Foreseeing from small pieces where a 2-RDM bound needs help: 10 electrons in 8 orbitals of oxamide with its C2–C4 bond stretched to 2.60 Å

Oxamide (C₂H₄N₂O₂, SMILES NC(=O)C(N)=O, with its heavy atoms numbered from the left), with its C2–C4 bond stretched from 1.54 to 2.60 Å. It lies in the xy plane. Bond lengths in Å: N1–C2, C4–N5 1.34; C2–O3, C4–O6 1.22. We keep 10 electrons in 8 localized RHF/6-31G* orbitals, and freeze the other 36. Filled in the mean field: 1 = σ(C2–C4), 2 = πz(C2–O3), 3 = πz(C4–O6), 4 = p(O3), 5 = p(O6). Empty: 6 = σ*(C2–C4), 7 = πz*(N1–C2–O3), 8 = πz*(N5–C4–O6).

H = Σ h_pq E_pq + ½ Σ (pq|rs)(E_pq E_rs − δ_qr E_ps), where E_pq = a_p†a_q + b_p†b_q, and a and b annihilate up and down electrons. Our bounds are for this finite model, defined by these rounded integrals, with h_pq = h_qp, (pq|rs) = (qp|rs) = (rs|pq) and all others zero. Repulsion integrals under 8 were replaced by their mean field. All energies are in millihartree.
h11 = −3104, h22 = −3427, h33 = −3427, h44 = −3437, h55 = −3437, h66 = −3003, h77 = −2745, h88 = −2745, h14 = −92, h15 = 92, h23 = −2, h27 = −194, h38 = −194, h45 = −34, h46 = 72, h56 = 72, h78 = −17
(11|11) = 488, (11|22) = 274, (11|33) = 274, (11|44) = 268, (11|55) = 268, (11|66) = 440, (11|77) = 349, (11|88) = 349, (22|22) = 640, (22|33) = 133, (22|44) = 598, (22|55) = 139, (22|66) = 310, (22|77) = 479, (22|88) = 153, (33|33) = 640, (33|44) = 139, (33|55) = 598, (33|66) = 310, (33|77) = 153, (33|88) = 479, (44|44) = 682, (44|55) = 144, (44|66) = 315, (44|77) = 434, (44|88) = 163, (55|55) = 682, (55|66) = 315, (55|77) = 163, (55|88) = 434, (66|66) = 436, (66|77) = 358, (66|88) = 358, (77|77) = 533, (77|88) = 173, (88|88) = 533
(14|14) = 15, (15|15) = 15, (16|16) = 146, (17|17) = 23, (18|18) = 23, (24|24) = 29, (27|27) = 119, (35|35) = 29, (38|38) = 119, (46|46) = 55, (47|47) = 9, (56|56) = 55, (58|58) = 9, (67|67) = 21, (68|68) = 21
(11|27) = −53, (11|38) = −53, (11|45) = 15, (11|46) = 54, (11|56) = 54, (22|14) = 35, (22|15) = 26, (22|16) = 81, (22|27) = 113, (22|38) = −13, (22|46) = −90, (22|56) = 43, (33|14) = −26, (33|15) = −35, (33|16) = −81, (33|27) = −13, (33|38) = 113, (33|46) = 43, (33|56) = −90, (44|14) = 32, (44|15) = 21, (44|16) = 64, (44|27) = 123, (44|38) = −15, (44|45) = −9, (44|46) = −119, (44|56) = 42, (55|14) = −21, (55|15) = −32, (55|16) = −64, (55|27) = −15, (55|38) = 123, (55|45) = −9, (55|46) = 42, (55|56) = −119, (66|27) = −30, (66|38) = −30, (66|45) = 10, (66|46) = 35, (66|56) = 35, (77|14) = 40, (77|15) = 38, (77|16) = 121, (77|27) = −31, (77|38) = −14, (77|46) = −19, (77|56) = 54, (88|14) = −38, (88|15) = −40, (88|16) = −121, (88|27) = −14, (88|38) = −31, (88|46) = 54, (88|56) = −19
(12|17) = −10, (12|67) = −9, (13|18) = −10, (13|68) = 9, (14|15) = 13, (14|16) = 43, (14|38) = 8, (15|16) = 43, (15|27) = −8, (16|27) = −28, (16|38) = 28, (16|46) = −16, (16|56) = 16, (17|26) = −8, (17|67) = 21, (18|36) = 8, (18|68) = −21, (24|47) = 12, (24|67) = −8, (27|45) = −9, (27|46) = −58, (35|58) = 12, (35|68) = −8, (38|45) = −9, (38|56) = −58, (45|46) = 8, (45|56) = 8

We want to raise a lower bound on the energy E of the lowest singlet. In a large molecule, trying every condition would be too slow. Can small pieces of it, as in the method of increments, tell us which to add? The variational 2-RDM (two-electron reduced density matrix) lower bound, or bootstrap, is a semidefinite program. Its unknowns are the one- and two-body moments (expectation values), and it minimizes ⟨H⟩ under conditions that the true state meets. The moments that it finds, the minimizer, need not be those of any state. They can be taken real, and averaged over spin rotations and the changes of orbitals' signs that leave H unchanged. We start with the sum rules ⟨N⟩ = 10, ⟨E_pq N⟩ = 10⟨E_pq⟩ and ⟨S²⟩ = 0, and with ⟨O†O⟩ ≥ 0 for every O that removes two electrons (the P condition), adds two (Q) or moves one (G). At each step we try several further conditions, and keep the cheapest that gains at least nine tenths as much as the best.

For orbital 1, say, α1 = a1†a1, β1 = b1†b1, α1′ = 1 − α1, n1 = E11, m1 = 2 − n1, and S1 is its spin. A configuration lists the number of electrons in each orbital. The upper bound comes from a trial state, here the lowest singlet eigenvector, at −19467.945. Its main configurations, with their weights rounded down, are 22222000 87.3%, 02222200 4.3%, 20222020 1.1%, 22022002 1.1%, 21212110 1.0%, 22121101 1.0%. Numbers are computed in floating point unless they are called proved. Proved bounds are rounded outwards. Unproved energies and gains can be off by 1 in their last digit, as we round them so that they add up. Working uses the printed numbers, an expectation value given without working uses the unrounded moments, and a 0 may be a small number rounded.

We group each empty orbital with the filled one with which it has the largest exchange integral (pq|pq), which gives {1,6}, {2,7}, {3,8}, {4} and {5}. A piece is a few of these groups, with the other orbitals frozen at their mean-field occupations. P, Q and G are exact for two electrons or two holes, so the error starts with pairs of groups. We compare them with the lowest singlet of each such piece that has two to four empty orbitals.
piece | filled orbitals | largest integral that excites both | gap
{1,2,6,7} | σ(C2–C4) and πz(C2–O3) | (16|27) = −28 | 2.314
{1,3,6,8} | σ(C2–C4) and πz(C4–O6) | (16|38) = 28 | 2.314
{2,3,7,8} | πz(C2–O3) and πz(C4–O6) | none | 0.001
If these errors simply added, the whole bound's would be 4.629.

Step 1. P, Q and G give −19474.863, which leaves a gap of 6.918. We show a few of the moments, rounded, in units of 10⁻⁴. We mostly pick ones that differ a lot from the trial state's, or that a test below depends on.
moment | meaning | trial state | minimizer
m1n7 | holes in σ(C2–C4) times electrons in πz*(N1–C2–O3) | 93 | 409
m1n8 | holes in σ(C2–C4) times electrons in πz*(N5–C4–O6) | 93 | 409
m2n7 | holes in πz(C2–O3) times electrons in πz*(N1–C2–O3) | 702 | 828
m3n8 | holes in πz(C4–O6) times electrons in πz*(N5–C4–O6) | 702 | 828
n6n7 | electrons in σ*(C2–C4) times electrons in πz*(N1–C2–O3) | 224 | 402
n7n8 | electrons in πz*(N1–C2–O3) times electrons in πz*(N5–C4–O6) | 19 | 409
E71E62 | electrons from σ(C2–C4) to πz*(N1–C2–O3) and from πz(C2–O3) to σ*(C2–C4) | 301 | 919
Against the trial state, the minimizer changes the terms of H that move no electrons by +10.35. Among the others, it saves most on moving two electrons from σ(C2–C4) and πz(C2–O3) to σ*(C2–C4) and πz*(N1–C2–O3) (−2.00), then two electrons from σ(C2–C4) and πz(C4–O6) to σ*(C2–C4) and πz*(N5–C4–O6) (−2.00), then two electrons from πz(C2–O3) and p(O3) to σ*(C2–C4) and πz*(N1–C2–O3) (−1.39).
With K = n6 + n7 + n8 electrons excited, ⟨K(K − 1)⟩/⟨K⟩ would be 1 for double excitations alone. It is 1.12 in the trial state and 1.62 in the minimizer, whose excitations come in larger bunches.

To find the numbered tests, we scan thousands of simple inequalities at the minimizer, and pick a few that it breaks, favouring short ones with a large estimated gain.

(1) X = α2′ + β6 − α7 takes integer values, so X(X − 1) ≥ 0.
⟨½X(X − 1)⟩ = ⟨α7 + α2′β6 − α2′α7 − β6α7⟩ = 270 + 66 − 246 − 107 = −17, which is impossible. The trial state gives 3.5.

Erdahl's T1 condition is ⟨O†O + OO†⟩ ≥ 0 for any sum O of products of three annihilators. The three-body terms cancel.
(2) This tests the amplitude for moving two electrons from πz(C4–O6) and σ*(C2–C4) to σ(C2–C4) and πz*(N5–C4–O6) with the T1 operators u = b1a3a8, v = a1a3b8 and w = a3b3a6, writing (u,v) for ⟨u†v + vu†⟩.
(u,u) = ⟨β1α3α8 + β1′α3′α8′⟩ = ⟨α8 + β1′α3′ − β1′α8 − α3′α8⟩ = 270 + 91 − 114 − 246 = 1
(v,v) = ⟨α1α3β8 + α1′α3′β8′⟩ = ⟨β8 + α1′α3′ − α1′β8 − α3′β8⟩ = 270 + 63 − 114 − 168 = 51
(w,w) = ⟨α3β3α6 + α3′β3′α6′⟩ = ⟨α6 + α3′β3′ − α3′α6 − β3′α6⟩ = 876 + 142 − 72 − 66 = 880
(u,v) = ⟨−a1†b8†b1a8⟩ = 25
(u,w) = ⟨−a8†b1†b3a6⟩ = 148
(v,w) = ⟨a1†b8†b3a6⟩ = −55
For O = 6u − 2v − w, (O,O) = 36(1) + 4(51) + 880 − 24(25) − 12(148) + 4(−55) = −1476, which is impossible. The trial state gives 515.

T2 is like T1, but for products of a creator followed by two annihilators. Braces limit O to some orbitals. Doublet or quartet limits O to that spin. We can ask that a few orbitals have a positive reduced density matrix, with only the electron numbers and spins that the other orbitals can complete. Its higher moments are new unknowns, shared with any other condition on those orbitals.
A condition's cost is its number of Lagrange multipliers: one for an equation or inequality, and r(r + 1)/2 for each spin block with r rows, which makes 6304 for P, Q and G. Its gain is the rise in the bound when we add it and solve again. Its gain in its piece is defined in the same way, for the piece made of its own orbitals, with the conditions kept so far that lie there.
condition | cost | gain in its piece | gain
T1 on {1,2,6,7} | 220 | 2.174 | 0.994
T1 on {1,3,6,8} | 220 | 2.174 | 0.994
T1 on {2,3,7,8} | 220 | 0.001 | 0.141
quartet T2 on {1,2,6,7} | 300 | 2.174 | 0.657
quartet T2 on {2,3,7,8} | 300 | 0.001 | 0.109
density matrix of {1,3,6,8} | 902 | 2.314 | 1.903
We keep the density matrix of {1,3,6,8}, and the gap falls to 5.015.

Step 2.
moment | meaning | trial state | minimizer
m1n7 | holes in σ(C2–C4) times electrons in πz*(N1–C2–O3) | 93 | 423
m5n8 | holes in p(O6) times electrons in πz*(N5–C4–O6) | 134 | 188
n7n8 | electrons in πz*(N1–C2–O3) times electrons in πz*(N5–C4–O6) | 19 | 299
S1·S7 | spin correlation of σ(C2–C4) and πz*(N1–C2–O3) | 3 | 46
E71E62 | electrons from σ(C2–C4) to πz*(N1–C2–O3) and from πz(C2–O3) to σ*(C2–C4) | 301 | 892
⟨K(K − 1)⟩/⟨K⟩ is 1.42, against 1.12 in the trial state.

The negative eigenvalues of the whole T1 matrix, over spin orbitals, add up to −1545 in those units, with most weight on products of the orbitals 167 (20%), 127 (10%), 238 (9%) and 168 (6%). Those of T2 add up to −8425, led by 2†16 (6%), 1†16 (4%), 6†27 (4%) and 7†27 (3%).

(3) This tests the amplitude for moving two electrons from πz(C2–O3) and σ*(C2–C4) to σ(C2–C4) and πz*(N1–C2–O3) with the T1 operators u = b1a2a7, v = a1a2b7 and w = a2b2a6.
(u,u) = ⟨β1α2α7 + β1′α2′α7′⟩ = ⟨α7 + β1′α2′ − β1′α7 − α2′α7⟩ = 269 + 97 − 121 − 246 = −1, which is already impossible
(v,v) = ⟨α1α2β7 + α1′α2′β7′⟩ = ⟨β7 + α1′α2′ − α1′β7 − α2′β7⟩ = 269 + 65 − 121 − 172 = 41
(w,w) = ⟨α2β2α6 + α2′β2′α6′⟩ = ⟨α6 + α2′β2′ − α2′α6 − β2′α6⟩ = 862 + 144 − 70 − 58 = 878
(u,v) = ⟨−a1†b7†b1a7⟩ = 31
(u,w) = ⟨−a7†b1†b2a6⟩ = −145
(v,w) = ⟨a1†b7†b2a6⟩ = 50
For O = 5u − 2v + w, (O,O) = 25(−1) + 4(41) + 878 − 20(31) + 10(−145) − 4(50) = −1253, which is impossible. The trial state gives 556.

(4) X = α3′ + α5′ + β7 − α8 takes integer values, so X(X − 1) ≥ 0.
⟨½X(X − 1)⟩ = ⟨α8 + α3′α5′ + α3′β7 − α3′α8 + α5′β7 − α5′α8 − β7α8⟩ = 251 + 36 + 29 − 225 + 9 − 48 − 83 = −31, which is impossible. The trial state gives 10.4.

T2′ extends T2 by letting each of its two squares add its own single annihilators, on any of the same orbitals, to O.
condition | cost | gain in its piece | gain
T1 on {1,2,6,7} | 220 | 2.174 | 0.992
quartet T2 on {1,2,6,7} | 300 | 2.174 | 0.628
T1 on {1,2,4,6,7} | 875 | 1.720 | 1.258
density matrix of {2,3,7,8} | 902 | 0.001 | 0.424
quartet T2 on {1,2,4,6,7} | 1275 | 1.781 | 1.225
T2′ on {1,2,6,7} | 2928 | 2.306 | 1.447
T2′ on {1,3,6,8} | 2928 | 0.000 | 0.000
T2′ on {2,3,7,8} | 2928 | 0.001 | 0.136
We keep T2′ on {1,2,6,7}, and the gap falls to 3.568.

Step 3.
moment | meaning | trial state | minimizer
m1n7 | holes in σ(C2–C4) times electrons in πz*(N1–C2–O3) | 93 | 249
m2n8 | holes in πz(C2–O3) times electrons in πz*(N5–C4–O6) | 19 | 140
n7n8 | electrons in πz*(N1–C2–O3) times electrons in πz*(N5–C4–O6) | 19 | 257
E87 | an electron from πz*(N1–C2–O3) to πz*(N5–C4–O6) | 14 | 109
E83E65 | electrons from πz(C4–O6) to πz*(N5–C4–O6) and from p(O6) to σ*(C2–C4) | 1879 | 1963
⟨K(K − 1)⟩/⟨K⟩ is 1.29, against 1.12 in the trial state.

(5) This tests the amplitude for moving an electron from πz*(N1–C2–O3) to πz*(N5–C4–O6) with the T1 operators u = b2a3a8, v = a2a3b7 and w = b2a3a7.
(u,u) = ⟨β2α3α8 + β2′α3′α8′⟩ = ⟨α8 + β2′α3′ − β2′α8 − α3′α8⟩ = 254 + 4 − 41 − 224 = −7, which is already impossible
(v,v) = ⟨α2α3β7 + α2′α3′β7′⟩ = ⟨β7 + α2′α3′ − α2′β7 − α3′β7⟩ = 263 + 6 − 147 − 32 = 90
(w,w) = ⟨β2α3α7 + β2′α3′α7′⟩ = ⟨α7 + β2′α3′ − β2′α7 − α3′α7⟩ = 263 + 4 − 147 − 31 = 89
(u,v) = ⟨−a8†b2†b7a2⟩ = 1
(u,w) = ⟨a8†a7 − a8†a7β2′ − a8†a7α3′⟩ = 54 − 7 − 9 = 38
(v,w) = ⟨−a2†b7†b2a7⟩ = −79
For O = 2u − v − w, (O,O) = 4(−7) + 90 + 89 − 4(1) − 4(38) + 2(−79) = −163, which is impossible. The trial state gives 51.

From here on, if no candidate gains much, we also try T2′ on one or two pieces of three groups, which we pick by an estimate on the whole molecule.
condition | cost | gain in its piece | gain
T1 on {1,2,4,6,7} | 875 | 0.584 | 0.264
T1 on {1,3,4,6,8} | 875 | 0.027 | 0.000
density matrix of {1,2,6,7} | 902 | 0.007 | 0.399
density matrix of {2,3,7,8} | 902 | 0.001 | 0.326
quartet T2 on {1,2,4,6,7} | 1275 | 0.625 | 0.253
T2′ on {1,3,6,8} | 2928 | 0.000 | 0.000
T2′ on {1,2,4,6,7} | 10455 | 0.905 | 0.783
T2′ on {1,3,5,6,8} | 10455 | 0.359 | 0.531
We keep T2′ on {1,2,4,6,7}, and the gap falls to 2.785.

Step 4.
moment | meaning | trial state | minimizer
m3n7 | holes in πz(C4–O6) times electrons in πz*(N1–C2–O3) | 19 | 125
m5n7 | holes in p(O6) times electrons in πz*(N1–C2–O3) | 12 | 129
n7n8 | electrons in πz*(N1–C2–O3) times electrons in πz*(N5–C4–O6) | 19 | 231
E87 | an electron from πz*(N1–C2–O3) to πz*(N5–C4–O6) | 14 | 108
E83E65 | electrons from πz(C4–O6) to πz*(N5–C4–O6) and from p(O6) to σ*(C2–C4) | 1879 | 1966
Against the trial state, the minimizer changes the terms of H that move no electrons by +5.77. Among the others, it saves most on moving two electrons from πz(C4–O6) and p(O6) to σ*(C2–C4) and πz*(N5–C4–O6) (−1.00), then a pair from p(O6) to σ*(C2–C4) (−0.88), then two electrons from σ(C2–C4) and πz(C4–O6) to σ*(C2–C4) and πz*(N5–C4–O6) (−0.64).
⟨K(K − 1)⟩/⟨K⟩ is 1.31, against 1.12 in the trial state.

The negative eigenvalues of T1 add up to −991, led by 168 (13%), 237 (11%), 238 (9%) and 568 (9%). Those of T2 add up to −4674, led by 8†27 (3%), 1†16 (3%), 7†38 (3%) and 3†16 (2%).

(6) This tests the amplitude for moving an electron from πz*(N1–C2–O3) to πz*(N5–C4–O6) with the T1 operators u = a2b3a7, v = a2a3b8 and w = a2b3a8.
(u,u) = ⟨α2β3α7 + α2′β3′α7′⟩ = ⟨α7 + α2′β3′ − α2′α7 − β3′α7⟩ = 247 + 2 − 221 − 33 = −5, which is already impossible
(v,v) = ⟨α2α3β8 + α2′α3′β8′⟩ = ⟨β8 + α2′α3′ − α2′β8 − α3′β8⟩ = 251 + 2 − 29 − 143 = 81
(w,w) = ⟨α2β3α8 + α2′β3′α8′⟩ = ⟨α8 + α2′β3′ − α2′α8 − β3′α8⟩ = 251 + 2 − 23 − 143 = 87
(u,v) = ⟨−a3†b8†b3a7⟩ = −2
(u,w) = ⟨a8†a7 − a8†a7α2′ − a8†a7β3′⟩ = 54 − 10 − 8 = 36
(v,w) = ⟨−a3†b8†b3a8⟩ = −80
For O = 2u − v − w, (O,O) = 4(−5) + 81 + 87 − 4(−2) − 4(36) + 2(−80) = −148, which is impossible. The trial state gives 51.

condition | cost | gain in its piece | gain
T1 on {1,2,6,7} | 220 | 0.000 | 0.013
T1 on {1,3,6,8} | 220 | 0.000 | 0.000
T1 on {2,3,7,8} | 220 | 0.001 | 0.093
T1 on {1,3,4,6,8} | 875 | 0.027 | 0.000
quartet T2 on {1,2,5,6,7} | 1275 | 0.149 | 0.063
T2′ on {1,3,5,6,8} | 10455 | 0.359 | 0.594
T2′ on {2,3,5,7,8} | 10455 | 0.003 | 0.140
We keep T2′ on {1,3,5,6,8}, and the gap falls to 2.191.

Step 5.
moment | meaning | trial state | minimizer
m2n8 | holes in πz(C2–O3) times electrons in πz*(N5–C4–O6) | 19 | 111
n7n8 | electrons in πz*(N1–C2–O3) times electrons in πz*(N5–C4–O6) | 19 | 206
S7·S8 | spin correlation of πz*(N1–C2–O3) and πz*(N5–C4–O6) | 0 | −37
E87 | an electron from πz*(N1–C2–O3) to πz*(N5–C4–O6) | 14 | 110
E83E65 | electrons from πz(C4–O6) to πz*(N5–C4–O6) and from p(O6) to σ*(C2–C4) | 1879 | 1931
⟨K(K − 1)⟩/⟨K⟩ is 1.31, against 1.12 in the trial state.

(7) This tests the amplitude for moving an electron from πz*(N1–C2–O3) to πz*(N5–C4–O6) with the T1 operators u = a2a3b8, v = a2b3a7 and w = a2b3a8.
(u,u) = ⟨α2α3β8 + α2′α3′β8′⟩ = ⟨β8 + α2′α3′ − α2′β8 − α3′β8⟩ = 242 + 2 − 33 − 142 = 69
(v,v) = ⟨α2β3α7 + α2′β3′α7′⟩ = ⟨α7 + α2′β3′ − α2′α7 − β3′α7⟩ = 242 + 5 − 221 − 32 = −6, which is already impossible
(w,w) = ⟨α2β3α8 + α2′β3′α8′⟩ = ⟨α8 + α2′β3′ − α2′α8 − β3′α8⟩ = 242 + 5 − 22 − 142 = 83
(u,v) = ⟨−a3†b8†b3a7⟩ = −3
(u,w) = ⟨−a3†b8†b3a8⟩ = −79
(v,w) = ⟨a8†a7 − a8†a7α2′ − a8†a7β3′⟩ = 55 − 11 − 8 = 36
For O = u − v + w, (O,O) = 69 + (−6) + 83 − 2(−3) + 2(−79) − 2(36) = −78, which is impossible. The trial state gives 25.4.

condition | cost | gain in its piece | gain
T1 on {2,3,7,8} | 220 | 0.001 | 0.083
quartet T2 on {1,3,6,8} | 300 | 0.000 | 0.000
T1 on {2,3,4,7,8} | 875 | 0.001 | 0.083
density matrix of {1,2,6,7} | 902 | 0.007 | 0.057
quartet T2 on {2,3,5,7,8} | 1275 | 0.001 | 0.103
quartet T2 on {1,2,3,6,7,8} | 4095 | 0.172 | 0.121
T2′ on {1,3,4,6,8} | 10455 | 0.091 | 0.010
T2′ on {2,3,5,7,8} | 10455 | 0.003 | 0.114
T2′ on {1,2,3,6,7,8} | 30201 | 0.583 | 0.223
We keep T2′ on {1,2,3,6,7,8}, and the gap falls to 1.968.

At five of the five steps, a condition with the largest gain in its piece also gained most in the whole. These five additions cost 54941. Leaving out each addition in turn would lose 0.029, 0.000, 0.712, 0.569 and 0.223. So T2′ on {1,2,6,7} could now be dropped. For comparison, P, Q and G would leave 3.003 with all of T1 at a cost of 15792, or 0.265 with all of T2′ at a cost of 164856.

For the conditions that we kept, the Lagrange multipliers write H as a constant plus terms with nonnegative expectation values (a sum-of-squares certificate, too long to print). Rounding them and the trial state, checking in exact arithmetic and rounding the result outwards proves −19469.914 ≤ E ≤ −19467.944.
Evaluating the certificate in the trial state shows where the remaining gap is, rounded so as to add up: 0.023 in P, 0.218 in Q, 0.881 in G, 0.018 in the density matrix of {1,3,6,8}, 0.343 in T2′ on {1,2,4,6,7}, 0.324 in T2′ on {1,3,5,6,8} and 0.161 in T2′ on {1,2,3,6,7,8}. The other condition has under 0.001.